The four lowest ¹D levels of Fe²²⁺, by Lehmann's method

Fe²²⁺ has four electrons around a clamped point nucleus of charge Z = 26. In the continuum, H = Σᵢ(pᵢ²/2 − 26/rᵢ) + Σᵢ<ⱼ 1/rᵢⱼ hartree. The sector ¹D has spin 0, L = 2 and even parity, with multiplets at E₁ ≤ E₂ ≤ …. Enclose E₁, E₂, E₃ and E₄.

Bounds and ranges are rounded outwards (lower ends down, upper ends up), with c and η rounded up. Gaps and the last table's ranges come from the printed numbers.

For a large nuclear charge Z, first-order perturbation theory gives:
order as Z → ∞ | configuration | energy | at Z = 26
1 | 1s²2p² | −(5/4)Z² + 1.7472Z | −799.57
2 | 96.8% 1s²2s3d and 3.2% 1s²2p3p | −(85/72)Z² + 1.3536Z | −762.86
3 | 96.8% 1s²2p3p and 3.2% 1s²2s3d | −(85/72)Z² + 1.4139Z | −761.29
4 | 99.5% 1s²2s4d, 0.5% 1s²2p4p and traces of others | −(37/32)Z² + 1.2084Z | −750.21
5 | 98.2% 1s²2p4p, 1.3% 1s²2p4f and 0.5% 1s²2s4d | −(37/32)Z² + 1.2742Z | −748.50

Lehmann's method needs a proved count of the ¹D levels below some ρ. Bazley's inequality 1/r₁₂ ≥ P(P r₁₂ P)⁻¹P gives solvable Hamiltonians below H, where P projects on pairs from a set of hydrogenic and compact Slater-type orbitals. All omitted orbitals of each l are lowered to the first of them (marked ≥) and feel no repulsion, so the lowest state that uses one is infinitely degenerate, and caps every bound.
orbitals | states | cap (core + omitted orbitals) | E₁ ≥ | E₂ ≥ | E₃ ≥ | E₄ ≥ | E₅ ≥
no repulsion | – | – | −845 | −798.056 | −798.056 | −781.625 | −781.625
1s–2s, 2p–4p, 3d–4d, 4f | 823 | ²S + ≥5d at −753.263 | −808.030 | −769.855 | −768.551 | −756.908 | −755.244
1s–2s, 2p–4p, 3d–4d, 4f + 5 compact | 4448 | ²S + ≥5d at −748.866 | −802.869 | −765.418 | −763.984 | −752.500 | −750.938
1s–2s, 2p–4p, 3d–4d, 4f + 9 compact | 14120 | ²S + ≥5d at −748.480 | −802.071 | −764.964 | −763.363 | −752.088 | −750.435
1s–2s, 2p–5p, 3d–4d, 4f–5f + 9 compact | 24333 | ²S + ≥5d at −748.479 | −802.032 | −764.943 | −763.268 | −752.081 | −750.222
1s–2s, 2p–5p, 3d–4d, 4f–5f + 14 compact | 58006 | ²S + ≥5d at −748.230 | −801.646 | −764.609 | −762.957 | −751.790 | −749.967

From above, 550 Gaussians exp(−Σ aᵢⱼ rᵢ·rⱼ) times (uₓ + iu_y)(vₓ + iv_y), with u and v linear in the rᵢ, projected on ¹D, give E₁ ≤ −800.8812, E₂ ≤ −763.756, E₃ ≤ −762.279 and E₄ ≤ −750.883. E₁ and E₂ are at least 36 apart; E₂ and E₃ are at least 0.79 apart; E₃ and E₄ are at least 10 apart; E₄ and E₅ are at least 0.91 apart. So exactly four levels lie below ρ = −749.967.

If (H − x)(H − ρ)/(H + c) is negative on a j-dimensional trial space, with H + c > 0, at least j levels lie between x and ρ. For normalized Ritz vectors ψᵢ with values Uᵢ, the inverse is needed only on Rᵢ = (H − Uᵢ)ψᵢ, and only from above (Goerisch). Split H into kinetic and potential energy, T + V. In this sector H ≥ −801.646, so a dilation gives 0.8T + V ≥ −801.646/0.8. Hence H + c ≥ 0.2(T + 400) for c = 1083 ≥ 0.2 × 400 + 801.646/0.8. Heat kernels then give a matrix η ≥ ⟨Rᵢ,(T + 400)⁻¹Rⱼ⟩. As (ρ + c)/0.2 ≤ 1670, level i loses about 1670ηᵢᵢ/(ρ − Uᵢ) while that is well below the spacings. Otherwise a higher vector's loss can drag down the levels beneath it. The proved bounds solve the whole 4×4 problem, in ball arithmetic.
30 Gaussians (5.4 s): U = −799.482, −761.851, −760.188, −749.019. The last isn't below ρ, so this count gives no lower bound.
90 Gaussians (28 s):
  U₁ = −800.770, ‖R₁‖² = 34800, η₁₁ = 0.0962, proved E₁ ≥ −927
  U₂ = −763.569, ‖R₂‖² = 37600, η₂₂ = 0.139, proved E₂ ≥ −804.0
  U₃ = −762.102, ‖R₃‖² = 38200, η₃₃ = 0.133, proved E₃ ≥ −779.4
  U₄ = −750.658, ‖R₄‖² = 37800, η₄₄ = 0.156, proved E₄ ≥ −779.1
250 Gaussians (200 s):
  U₁ = −800.872, ‖R₁‖² = 12300, η₁₁ = 0.00913, proved E₁ ≥ −801.172
  U₂ = −763.746, ‖R₂‖² = 12200, η₂₂ = 0.00963, proved E₂ ≥ −773.65
  U₃ = −762.265, ‖R₃‖² = 13200, η₃₃ = 0.0143, proved E₃ ≥ −764.71
  U₄ = −750.869, ‖R₄‖² = 12700, η₄₄ = 0.0132, proved E₄ ≥ −764.2
550 Gaussians (1000 s):
  U₁ = −800.8812, ‖R₁‖² = 3500, loss ≈ 1670 × 9.36×10⁻⁴/50.9 = 0.031, proved E₁ ≥ −800.9119
  U₂ = −763.756, ‖R₂‖² = 4540, loss ≈ 1670 × 0.00119/13.8 = 0.14, proved E₂ ≥ −763.903
  U₃ = −762.279, ‖R₃‖² = 4680, loss ≈ 1670 × 0.00141/12.3 = 0.19, proved E₃ ≥ −762.470
  U₄ = −750.883, ‖R₄‖² = 5980, loss ≈ 1670 × 0.00159/0.916 = 2.9, proved E₄ ≥ −753.74

Lower bounds with 550 Gaussians, and gaps relative to binding energies of about 66.6, 29.4, 28.0 and 16.6:
method | E₁ | E₂ | E₃ | E₄
comparison Hamiltonian | −801.646 (1.1%) | −764.609 (2.9%) | −762.957 (2.4%) | −751.790 (5.5%)
Lehmann without the weight 1/(H + c) | −7274 (9700%) | −1143 (1300%) | −1093 (1200%) | −870 (718%)
one vector, ρ = the next comparison level | −800.9222 (0.062%) | −766.10 (8.0%) | −762.502 (0.80%) | −753.74 (17%)
one vector, ρ = the bound just proved for the level above | −800.9229 (0.063%) | −765.32 (5.3%) | −762.551 (0.97%) | −753.74 (17%)
all four vectors together | −800.9119 (0.046%) | −763.903 (0.50%) | −762.470 (0.68%) | −753.74 (17%)
For E₁, moving ρ from −764.609 to −749.967 by including the higher vectors narrows the gap by a factor of 1.3.

The ¹D continuum starts at the lowest ²S level of Fe²³⁺, which a separate calculation puts in [−734.317, −734.315]. The best enclosures follow, with each binding energy also written as 264.5/ν². The last two columns are the trial states', and uncertified.
i | Eᵢ | Eᵢ − E₁ | binding | ν | ⟨Σrᵢ⟩ | repulsion
1 | [−800.9119, −800.8812] | 0 | [66.564, 66.597] | [1.99289, 1.99340] | 0.537 | 42.80
2 | [−763.903, −763.756] | [36.97, 37.16] | [29.43, 29.59] | [2.9897, 2.9980] | 0.816 | 33.40
3 | [−762.470, −762.279] | [38.41, 38.64] | [27.96, 28.16] | [3.064, 3.076] | 0.859 | 34.79
4 | [−751.790, −750.883] | [49.09, 50.03] | [16.56, 17.48] | [3.88, 4.00] | 1.27 | 30.06